Mean-field theory and entanglement in a compass model in a field on a triangle

Each site has a spin ½ with Pauli matrices X, Y, Z, and a string is a product of these. Is the lowest energy of a product of single-site states also a lower bound on the lowest eigenvalue E₀?
  (a) H = −2Z₁Z₂ − 2X₁X₃ − 2Y₂Y₃ − X₁ − X₂ − X₃
  (b) H = 3Z₁Z₂ + 3X₁X₃ + 3Y₂Y₃ − Z₁ − Z₂ − Z₃

Bounds are rounded outwards (lower ones down, upper ones up). Percentages come from the rounded numbers as printed.

(a) Such a product, with Bloch vectors (xᵢ, yᵢ, zᵢ), has the energy E = −2z₁z₂ − 2x₁x₃ − 2y₂y₃ − x₁ − x₂ − x₃. Each vector has length at most 1, so with one Lagrange multiplier for each site,
  L = 4(x₁² + z₁²) + 2(x₂² + y₂² + z₂²) + 4(x₃² + y₃²) ≤ 10,
and completing the squares gives
  2E + L + 3/2 = 2(y₂ − y₃)² + 2y₃² + 2(−z₁ + z₂)² + 2z₁² + (1/2)(2x₂ − 1)² + (1/4)(4x₁ − 2x₃ − 1)² + (3/4)(2x₃ − 1)².
So every product of single-site states, and every mixture of them, has E ≥ −(10 + 3/2)/2 = −23/4 = −5.75.

Now allow entanglement, and take the state (unnormalized, with Z = 1 on ↑):
  2|↑↑↑⟩ + 3|↑↑↓⟩ + 2|↑↓↑⟩ + |↑↓↓⟩ + |↓↑↑⟩ + 2|↓↑↓⟩ + 3|↓↓↑⟩ + 2|↓↓↓⟩ on sites 1, 2 and 3, with ⟨X₁⟩ = ⟨X₃⟩ = 8/9, ⟨X₂⟩ = ⟨X₁X₃⟩ = 7/9, ⟨Z₁Z₂⟩ = ⟨Y₂Y₃⟩ = 4/9
This gives ⟨H⟩ = −2·(4/9) − 2·(7/9) − 2·(4/9) − 8/9 − 7/9 − 8/9 = −53/9 ≤ −5.8888. That is 2.4% deeper than the bound on products. So mean-field theory gives no lower bound, and every ground state is entangled.

On any set of mutually anticommuting strings P, Σ⟨P⟩² ≤ 1, because the operator Σ⟨P⟩P has the mean Σ⟨P⟩² and squares to that same number. These inequalities can be added with weights. The weighted sets
  1 × {Z₁Z₂, X₁}
  2 × {Z₁Z₂, X₁X₃, Y₂Y₃}
  1 × {Z₁Z₂, Y₂Y₃, X₂}
  1 × {Y₂Y₃, X₃}
add up to 4⟨Z₁Z₂⟩² + 2⟨X₁X₃⟩² + 4⟨Y₂Y₃⟩² + ⟨X₁⟩² + ⟨X₂⟩² + ⟨X₃⟩² ≤ 5. By Cauchy–Schwarz, with each squared coupling divided by its coefficient in that sum,
  ⟨H⟩² ≤ 5·(4/4 + 4/2 + 4/4 + 1 + 1 + 1) = 35,
so all states have ⟨H⟩ ≥ −√35 ≥ −5.9161.

Hence −5.9161 ≤ E₀ ≤ −5.8888, a gap of 0.46% of the trial energy's depth below the spectrum's mean (at 0). Numerically (uncertified) E₀ ≈ −5.8990, so the lower bound has 63% of the slack.

(b) Here E = 3z₁z₂ + 3x₁x₃ + 3y₂y₃ − z₁ − z₂ − z₃. With
  L = 3(x₁² + z₁²) + 3(y₂² + z₂²) + 3(x₃² + y₃² + z₃²) ≤ 9,
we have
  2E + L + 2/3 = 3(x₁ + x₃)² + 3(y₂ + y₃)² + (1/3)(3z₃ − 1)² + (1/3)(3z₁ + 3z₂ − 1)².
So every product of single-site states has E ≥ −(9 + 2/3)/2 = −29/6 ≥ −4.8334.

Now allow entanglement, and take the state:
  3|↑↑↓⟩ − 4|↑↓↑⟩ − 4|↓↑↑⟩ on sites 1, 2 and 3, with ⟨Z₁⟩ = ⟨Z₂⟩ = 9/41, ⟨Z₃⟩ = 23/41, ⟨X₁X₃⟩ = ⟨Y₂Y₃⟩ = −24/41, ⟨Z₁Z₂⟩ = −23/41
This gives ⟨H⟩ = 3·(−23/41) + 3·(−24/41) + 3·(−24/41) − 9/41 − 9/41 − 23/41 = −254/41 ≤ −6.1951. That is 28% deeper than the bound on products, so the ground state is entangled.

The weighted sets
  2 × {X₁X₃, Z₁}
  7 × {Z₁Z₂, X₁X₃, Y₂Y₃}
  2 × {X₁X₃, Y₂Y₃, Z₃}
  2 × {Y₂Y₃, Z₂}
add up to 7⟨Z₁Z₂⟩² + 11⟨X₁X₃⟩² + 11⟨Y₂Y₃⟩² + 2⟨Z₁⟩² + 2⟨Z₂⟩² + 2⟨Z₃⟩² ≤ 13. By Cauchy–Schwarz,
  ⟨H⟩² ≤ 13·(9/7 + 9/11 + 9/11 + 1/2 + 1/2 + 1/2) = 8853/154,
so all states have ⟨H⟩ ≥ −7.5821.

Hence −7.5821 ≤ E₀ ≤ −6.1951, a gap of 22% of the trial energy's depth below the spectrum's mean (at 0). Numerically E₀ ≈ −6.1962, so the lower bound has over 99% of the slack.